Weighted clusters for the spin-1/2 XXZ model on the square-kagome lattice, J = (1, 1), Δ = 0.5

Spins 1/2 sit on the infinite square-kagome lattice (corner-sharing triangles around squares and octagons). Its 2D cell has six sites (A1, A2, B1 to B4), and B2(0,1) is B2 shifted by (0,1) cells. Each cell's twelve bonds form two symmetry classes:
class 1, J₁ = 1: A1–B1, A1–B2(0,1), A1–B3, A1–B4(0,1), A2–B1(−1,0), A2–B2(−1,0), A2–B3, A2–B4 (making a connected net)
class 2, J₂ = 1: B1–B2, B1–B3, B2–B4, B3–B4 (making squares)
H = Σ J (SˣᵢSˣⱼ + SʸᵢSʸⱼ + Δ SᶻᵢSᶻⱼ) counts each bond once, with Δ = 0.5 and ħ = 1. Bound the ground-state energy per site, e.

Bounds are rounded outwards (lower ones down, upper ones up). Unless stated otherwise, gaps and percentages come from the printed numbers.

Let t₁, t₂ be the means of ⟨SˣSˣ + SʸSʸ⟩ over each class and z₁, z₂ those of ⟨SᶻSᶻ⟩ over each class. Then e = (4/3)t₁ + (2/3)t₂ + (2/3)z₁ + (1/3)z₂. One bond splits by its total Sᶻ, with levels −0.625, 0.375, 0.125. Term by term, e ≥ −2 × 0.625 = −1.2500.

Any state bounds e from above. These repeat a unit along the given cell vectors, perhaps with commuting or disjoint gates on top, so that interval arithmetic can evaluate them on the infinite lattice.
optimized unit | repeated by | e ≤
six unentangled spins | (1,0) (0,1) | −0.25 + 10⁻⁶
six spins with 12 commuting gates exp(−iθSᶻSᶻ), one a bond, in local axes | (1,0) (0,1) | −0.3207
one 12-site cluster | (1,1) (1,−1) | −0.3530
one 12-site cluster joined by two 4-site gates | (1,1) (1,−1) | −0.3578

For Anderson's cluster bound, spread one cell's total couplings, 8 for t₁, 4 for t₂, 4 for z₁ and 2 for z₂, over the matching terms in a cluster, to make an operator W. Averaged over its symmetry copies, ⟨W⟩ = 6e in the ground state, so e ≥ λ/6 for its lowest eigenvalue λ. The weights can be tuned, and other terms added with weights that cancel over equivalent places, since neither changes that average. These are six of 50 clusters tried with tuned weights, each the best trade-off of bound and simplicity in its size range, except III, picked as a weaker contrast:
I, A1 with its four neighbours: A1, B1, B3, B2(0,1), B4(0,1)
II, a class-1 bond with its five neighbours: A1, B1, B3, B2, A2(1,0), B2(0,1), B4(0,1)
III, a class-2 square with its four neighbours: B1, B2, B4, B3, A1, A2, A1(0,−1), A2(1,0)
IV, a triangle with its six neighbours: A1, B1, B3, B2, B4, A2, A2(1,0), B2(0,1), B4(0,1)
V, B1 with its four neighbours and seven further sites: B1, B2, B3, B4, A1, A2(1,0), A2, A1(0,−1), B2(0,1), B3(1,0), B4(1,0), B4(0,1)
VI, a triangle with its six neighbours and five further sites: A1, B1, B3, B2, B4, A1(0,−1), A2, A2(1,0), B2(0,1), B4(0,1), B1(−1,0), B3(1,0), B2(−1,0), B4(1,0)

The table has certified lower bounds on e, with the number of free weights in brackets. The gap is from a row's best bound to the best trial state's energy, relative to that energy's magnitude, 0.3578.
cluster | sites | bonds by class | equal weights | tuned weights | added pair terms | added four-site terms | gap | seconds
I | 5 | 4+2 | −0.4167 | none free | none free | none free | 16% | <0.1
II | 7 | 6+3 | −0.4167 | −0.4027 (14) | −0.4006 (20) | −0.3991 (75) | 12% | 0.3
III | 8 | 8+4 | −0.4167 | none free | none free | none free | 16% | 0.2
IV | 9 | 8+5 | −0.4471 | −0.3951 (12) | −0.3947 (16) | not run | 10% | 0.4
V | 12 | 12+6 | −0.4167 | −0.3860 (14) | −0.3850 (40) | not run | 7.6% | 2
VI | 14 | 14+7 | −0.4167 | −0.3845 (20) | −0.3841 (62) | not run | 7.4% | 29
On VI, tuned weights close 55% of the gap from −0.4167 and added pair terms 0.68%. The 7 sites of II beat the 8 of III by 0.0176.

Number the sites of V from 1 to 12. Each row's terms share its weight evenly.
for | terms | equal weight | mean in a ground state of that W | tuned weight
t₁ | 1–5, 1–6 | 4/3 | −0.246 | 2.204
t₁ | 2–6, 3–5 | 4/3 | −0.246 | 1.999
t₁ | 2–8, 3–7 | 4/3 | −0.246 | 1.1
t₁ | 4–7, 4–8 | 4/3 | −0.246 | 1.057
t₁ | 5–9, 6–10 | 4/3 | 0.000 | 0.82
t₁ | 5–12, 6–11 | 4/3 | 0.000 | 0.82
t₂ | 1–2, 1–3 | 4/3 | −0.008 | 2.206
t₂ | 2–4, 3–4 | 4/3 | −0.008 | 1.279
t₂ | 9–12, 10–11 | 4/3 | −0.500 | 0.515
z₁ | 1–5, 1–6 | 2/3 | −0.123 | 1.237
z₁ | 2–6, 3–5 | 2/3 | −0.123 | 1.075
z₁ | 2–8, 3–7 | 2/3 | −0.123 | 0.467
z₁ | 4–7, 4–8 | 2/3 | −0.123 | 0.259
z₁ | 5–9, 6–10 | 2/3 | 0.000 | 0.481
z₁ | 5–12, 6–11 | 2/3 | 0.000 | 0.481
z₂ | 1–2, 1–3 | 2/3 | −0.004 | 1.213
z₂ | 2–4, 3–4 | 2/3 | −0.004 | 0.609
z₂ | 9–12, 10–11 | 2/3 | −0.250 | 0.178
Equal weights let t₂ be −0.500 on 9–12 but −0.008 on the equivalent 2–4. Tuning gives these two terms the weights 0.26 and 0.64, and both means become −0.153 in a mixture of the tuned W's lowest states. For total Sᶻ = 0, 1, 2, 3, 4, W's lowest levels are −2.3158, −2.3158, −2.3043, −2.0003, −1.3905, and no other sector goes below the least of them. With these rounded weights, interval Cholesky factorization proves W ≥ −2.3159, so e ≥ −0.3860.

That optimum still tells apart operators that the lattice makes equivalent. Added terms equalize the sets (a) and (b) in turn, each the best of up to four tried, using four of the 26 further free weights.
set | added terms | mean just before its turn | weight
(a) | SˣSˣ + SʸSʸ on 5–6 | −0.008 | 0.071
(a) | SˣSˣ + SʸSʸ on 5–7, 6–8 | 0.022 | −0.023
(a) | SˣSˣ + SʸSʸ on 7–8 | −0.154 | −0.048
(b) | Sᶻ₅Sᶻ₆ | −0.004 | 0.08
(b) | Sᶻ₅Sᶻ₇, Sᶻ₆Sᶻ₈ | −0.009 | −0.04
(b) | Sᶻ₇Sᶻ₈ | −0.052 | −0.04
The 18 earlier weights are now 2.141, 2.001, 1.182, 1.045, 0.816, 0.815, 2.112, 1.379, 0.509, 1.189, 0.955, 0.562, 0.462, 0.416, 0.416, 1.118, 0.756, 0.126. With this rounding, W ≥ −2.3113, so e ≥ −0.3853, a gain of 0.0007. With unrounded weights, the two steps bring 77% and 23% of the gain. The table's −0.3850 comes from a separate certificate, with all 40 free weights tuned to seven decimals.

The best lower bound is the table's entry for VI with added pair terms, whose certificate isn't printed. So −0.3841 ≤ e ≤ −0.3578, which is 0.1078 to 0.1341 below the unentangled state's −0.25. Diagonalizing 12 sites with periods (1,1) (1,−1) gives an uncertified −0.3794.
uncertified mean | optimum of cluster VI | best trial state | difference × coefficient in e
t₁ | −0.1492 | −0.1196 | 0.0395
t₂ | −0.1670 | −0.1978 | −0.0205
z₁ | −0.0715 | −0.0576 | 0.0093
z₂ | −0.0782 | −0.0846 | −0.0021
The last column adds up to 0.0262, which differs from cluster VI's gap of 0.0263 owing to rounding.

Retuning cluster V, without added terms, at other values of Δ gives these bounds, beside its uncertified means:
Δ | e ≥ | t₁ | t₂ | z₁ | z₂
−0.1 | −0.2998 | −0.16 | −0.15 | −0.07 | −0.06
0.1 | −0.3277 | −0.16 | −0.15 | −0.07 | −0.07
0.3 | −0.3566 | −0.16 | −0.15 | −0.07 | −0.07
0.7 | −0.4160 | −0.16 | −0.15 | −0.08 | −0.07
0.9 | −0.4464 | −0.16 | −0.15 | −0.08 | −0.07
1.3 | −0.5082 | −0.15 | −0.15 | −0.08 | −0.08
Used as a trial state at another Δ, the original ground state has energy e + ((4/3)z₁ + (2/3)z₂)(Δ − 0.5), which can't be below that row's bound. Since e ≤ −0.3578, Δ = 1.3 gives (4/3)z₁ + (2/3)z₂ ≥ (−0.5082 + 0.3578)/0.8 ≥ −0.188 and Δ = −0.1 gives (4/3)z₁ + (2/3)z₂ ≤ (−0.2998 + 0.3578)/(−0.6) ≤ −0.096.